Hydrogen in a slit ball: hypervirial bounds

In atomic units, H = −½∇² − 1/r acts in the 3D continuum region r < 1.5, 0 < φ < 2π, with ψ = 0 at r = 1.5 and ψ = 0 on the flat part of the boundary. The wave function is regular at r = 0. Use moments of the density to locate E, the lowest level with the angular factor (sin θ)^(1/2) sin(φ/2), and its force on the wall at r = R = 1.5, meaning −∂E/∂R at fixed potential. Levels are counted within that sector.

Bounds, including intermediate ones, are rounded outwards (lower ones down, upper ones up), and the e at which the search starts is rounded down. Gaps come from the printed numbers.

With r = 1.5x and e = 4.5E, u = r × (radial function) obeys −u″ + Qu = eu, where Q = (3/4)/x² − 3/x. Let ∫u² dx = 1 and w = u′(1)². For g(0) = 0, the commutator with g∂ + ∂g gives ⟨Dg⟩ = g(1)w, where Dg = ½g‴ + 2(e − Q)g′ − Q′g. So
  g = x: w = 2e + 3⟨1/x⟩
  g = x²: w = 4e⟨x⟩ − (3/2)⟨1/x⟩ + 9
  g = x³: w = 6e⟨x²⟩ + 15⟨x⟩
  g = x⁴: w = 8e⟨x³⟩ + (15/2)⟨x⟩ + 21⟨x²⟩
  g = x⁵: w = 10e⟨x⁴⟩ + 24⟨x²⟩ + 27⟨x³⟩
  g = x⁶: w = 12e⟨x⁵⟩ + (105/2)⟨x³⟩ + 33⟨x⁴⟩
  g = x⁷: w = 14e⟨x⁶⟩ + 96⟨x⁴⟩ + 39⟨x⁵⟩
If Dg > 0 inside and g(1) ≤ 0, the two sides have opposite signs, so no level has that e. Dg is linear in e, so checking two energies excludes all between. The windows below are placed knowing the levels, from local-energy bounds.

Removing the wall at r = 1.5 lowers every level, to the Coulomb level n = 1/2 + 1 = 3/2, so E ≥ −1²/(2·1.5²) ≥ −0.2223. The search therefore starts at e = −2.

g = x − 2x² + x³ has g(1) = 0 and
  x·Dg = e(2x − 8x² + 6x³) + 6 − 18x + 15x².
At e = −2 that is 6 − 22x + 31x² − 12x³, which stays above 1.2 on 0 < x < 1, coming closest near x = 0.50.
At e = 1 that is 6 − 16x + 7x² + 6x³, which stays above 0.19 on 0 < x < 1, coming closest near x = 0.63.
This excludes −2 ≤ e ≤ 1.

g = x + x² − 19x³ + 34x⁴ − 22x⁵ + 5x⁶ has g(1) = 0 and
  x·Dg = e(2x + 4x² − 114x³ + 272x⁴ − 220x⁵ + 60x⁶) + 3/2 + 9x − 30x² + 186x³ − (663/2)x⁴ + 165x⁵.
At e = 1 that is 3/2 + 11x − 26x² + 72x³ − (119/2)x⁴ − 55x⁵ + 60x⁶, whose coefficients of x^j(1 − x)^(6 − j) are 3/2, 20, 103/2, 108, 133, 2, 4.
At e = 5 that is 3/2 + 19x − 10x² − 384x³ + (2057/2)x⁴ − 935x⁵ + 300x⁶, which stays above 0.24 on 0 < x < 1, coming closest near x = 0.51.
This excludes 1 ≤ e ≤ 5.

g = −12x³ + 57x⁴ − 97x⁵ + 71x⁶ − 19x⁷ has g(1) = 0 and
  x·Dg = e(−72x³ + 456x⁴ − 970x⁵ + 852x⁶ − 266x⁷) + (495/2)x² − 1131x³ + (2217/2)x⁴ + 519x⁵ − 741x⁶.
At e = 17 that is (495/2)x² − 2355x³ + (17721/2)x⁴ − 15971x⁵ + 13743x⁶ − 4522x⁷, which stays above 2.2x² on 0 < x < 1, coming closest near x = 0.70.
At e = 23 that is (495/2)x² − 2787x³ + (23193/2)x⁴ − 21791x⁵ + 18855x⁶ − 6118x⁷, which stays above 0.8x² on 0 < x < 1, coming closest near x = 0.78.
This excludes 17 ≤ e ≤ 23.

Local-energy bounds show that the lowest level is the only one between e = 5 and 17, with the next Δ ≈ 32.9 higher. For each degree of g, linear programs extend chains of excluded windows inwards from those two values until the steps become small, each aimed part of the way to the known level and checked exactly. On what is left, any g with g(1) = 1 puts w between the extremes of Dg.
degree | new windows | e ≥ | e ≤ | gap/Δ | w ≥ | w ≤ | seconds
4 | 0 | 5 | 17 | 0.36 | 16 | 43 | 0.06
6 | 3 | 6 | 17 | 0.33 | 19 | 42 | 0.1
8 | 21 | 8.25 | 8.37 | 0.0036 | 23.10 | 23.33 | 0.5
10 | 14 | 8.277 | 8.324 | 0.0014 | 23.154 | 23.242 | 0.5
12 | 10 | 8.298 | 8.317 | 5.8e-4 | 23.195 | 23.230 | 0.5
14 | 9 | 8.3082 | 8.3152 | 2.1e-4 | 23.212 | 23.227 | 0.6
16 | 9 | 8.3115 | 8.3145 | 9.1e-5 | 23.2193 | 23.2249 | 0.7
The best of these give 1.84700 ≤ E ≤ 1.84767, and the force w/(2R³) = w/6.75 lies between 3.43989 and 3.44073.

The eigenfunction has e ≈ 8.31, ⟨1/x⟩ ≈ 2.199, ⟨x⟩ ≈ 0.5269 and ⟨x²⟩ ≈ 0.3071 (uncertified), so the first relation reads w ≈ 16.62 + 6.60 ≈ 23.2.